Temple's bound for H₇⁶⁺ as a piece of the face-centred cubic lattice

Nuclei 1–7, each of charge 1, are fixed at (0,0,0), (0,1,1), (0,2,0), (1,0,1), (1,1,2), (2,0,2) and (2,2,2), in units of 2/√2. An electron in ℝ³, at distances r₁, …, r₇ from them, has H = −½Δ − 1/r₁ − … − 1/r₇ in atomic units. We enclose its ground energy E from a trial function's mean ⟨H⟩ and variance σ².

Bounds are rounded outwards (lower ones down, upper ones up), and gaps come from the printed numbers. Each basis's ⟨H⟩ and Eckart's numerator are rounded up, and ρ and Eckart's denominator down.

The point group Cs makes the sites within {1,6}, {2,5} and {3,7} equivalent. The distances, which the sums use unrounded, are
site | to 1 | to 2 | to 3 | to 4 | to 5 | to 6 | to 7 | others' charge/distance, summed | ⟨H⟩ in its 1s orbital
1 | 0 | 2 | 2.83 | 2 | 3.46 | 4 | 4.90 | 2.10 | −2.53
2 | 2 | 0 | 2 | 2 | 2 | 3.46 | 3.46 | 2.58 | −2.96
3 | 2.83 | 2 | 0 | 3.46 | 3.46 | 4.90 | 4 | 1.89 | −2.35
4 | 2 | 2 | 3.46 | 0 | 2 | 2 | 3.46 | 2.58 | −2.96

The ground state has no node, so the group leaves it unchanged, and all trial functions below are invariant too. If ρ is at most the next level of that symmetry, then ⟨(H−E)(H−ρ)⟩ ≥ 0, so E ≥ ⟨H⟩ − σ²/(ρ − ⟨H⟩) once ⟨H⟩ < ρ. Birman–Schwinger with N Sturmian shells on each of the 7 sites and a bounded tail certifies these floors under the first three such levels:
N | lowest | second | third | time
2 | −4.64 | −4.52 | −4.48 | 20 ms
4 | −3.44 | −2.89 | −2.66 | 40 ms
6 | −3.36 | −2.72 | −2.41 | 0.1 s
8 | −3.34 | −2.69 | −2.38 | 0.9 s
10 | −3.335 | −2.682 | −2.368 | 4.5 s
So take ρ = −2.69.

As a first trial function u, add up
−e^(−0.15rᵢ²) + 3e^(−1.2rᵢ²) for i = 1,6;
e^(−0.15rᵢ²) + 10e^(−1.2rᵢ²) for i = 2,5;
e^(−1.2rᵢ²) for i = 3,7;
2e^(−0.15r₄²) + 10e^(−1.2r₄²).
With T = −½Δ and V = T − H, normalized u has ⟨T⟩ = 0.750, ⟨V⟩ = 3.940, ‖Tu‖² = 1.815, 2⟨Tu,Vu⟩ = 7.672 and ⟨V²⟩ = 16.972. So ⟨H⟩ is in [−3.191, −3.190] and σ² = ‖Hu‖² − ⟨H⟩² ≈ 1.815 − 7.672 + 16.972 − 10.177, from unrounded integrals, is at most 0.938, which gives E ≥ −3.191 − 0.938/0.5 ≥ −5.07.

Now give each site Gaussians with exponents 0.03×2.5ʲ, j = 0–31 for s, 1–10 for p, 1–6 for d and 2–4 for f, and keep their combinations of that symmetry; the interval integrals take 29 s. Temple uses the Ritz vector, and Lehmann's bound is Temple's maximized over the basis, which grows in j or in angular momentum, whichever gives the smaller σ². The split is the percentage of σ² within 0.1 of a site, from 0.1 to 1, and beyond 1 (uncertified).
basis | size | ⟨H⟩ | σ² ≤ | split | Temple | Lehmann | its gap/(−E)
s, j≤3 | 16 | −3.235 | 0.584 | 32/51/17 | −4.31 | −4.24 | 30%
s, j≤6 | 28 | −3.286 | 0.362 | 65/22/13 | −3.90 | −3.83 | 16%
s, j≤10 | 44 | −3.288 | 0.142 | 37/29/34 | −3.53 | −3.51 | 6.7%
sp, j≤10 | 154 | −3.3298 | 0.0543 | 90/7/3 | −3.415 | −3.411 | 2.4%
sp, j≤15 | 174 | −3.3298 | 0.0106 | 54/30/16 | −3.347 | −3.344 | 0.43%
spd, j≤15 | 282 | −3.33049 | 0.00573 | 94/4/2 | −3.3395 | −3.3390 | 0.26%
spd, j≤20 | 302 | −3.33049 | 0.000958 | 61/26/13 | −3.3320 | −3.3318 | 0.039%
spd, j≤25 | 322 | −3.330499 | 0.000508 | 27/49/24 | −3.33130 | −3.33099 | 0.015%
spdf, j≤25 | 397 | −3.330519 | 0.000112 | 59/24/17 | −3.33070 | −3.33066 | 0.0042%
spdf, j≤31 | 421 | −3.3305196 | 6.03×10⁻⁵ | 24/44/32 | −3.330614 | −3.330579 | 0.0018%
In the last row Temple's bound is 6.03×10⁻⁵/0.641 ≈ 9.4×10⁻⁵ under ⟨H⟩, and beats the Sturmian floor −3.335.

Raising the top exponent from 27940 to 2.7×10⁶ divides σ² by 6.0 and lifts Temple's bound by 0.0075, while the unrounded ⟨H⟩ moves by 8×10⁻⁹. A missing cusp costs variance in proportion to (charge × ψ)² at the site. The best ψ has |ψ| = 0.14 at {1,6}, |ψ| = 0.38 at {2,5}, |ψ| = 0.064 at {3,7} and |ψ| = 0.40 at {4}, which, counting every site, predicts shares of 8%, 58%, 2% and 32%; within 0.1 of the sites, the row spd, j≤15 has 8%, 57%, 2% and 33% (rounded to total 100%).

Leaving out some of the 421 functions moves the two unrounded bounds as follows:
left out | ⟨H⟩ rises by | Lehmann falls by
j>10 | 6.5×10⁻⁶ | 0.075
exponents up to 0.075 | 2.6×10⁻⁷ | 2.4×10⁻⁶
p | 0.0010 | 0.013
d | 0.00045 | 0.0033
f | 2.0×10⁻⁵ | 0.00033
those on {1,6} | 0.0037 | 0.0096
those on {2,5} | 0.029 | 0.046
those on {3,7} | 0.00078 | 0.0021
those on {4} | 0.013 | 0.014

The second level's floor from N = 2, −4.52, is under E itself and can't serve as ρ. With ρ = −2.89 from N = 4, Temple's last gap would be 0.00014 in place of 9.4×10⁻⁵. Ignoring symmetry, ρ couldn't exceed the first excited level, about −2.844 (uncertified), which would widen the gap at least 1.3-fold. Lehmann's method with two levels under ρ = −2.37 gives E ≥ −3.330560. Its floor for the second level of this symmetry, with the second Ritz value, puts that level in [−2.67430, −2.67417], which is [0.65621, 0.65639] above E. By Eckart's inequality, at most (⟨H⟩ − E)/(ρ − E) ≤ 4.1×10⁻⁵/0.640 ≤ 6.5×10⁻⁵ of the last Ritz vector's squared norm lies outside the true state. Altogether −3.33056 ≤ E ≤ −3.3305196.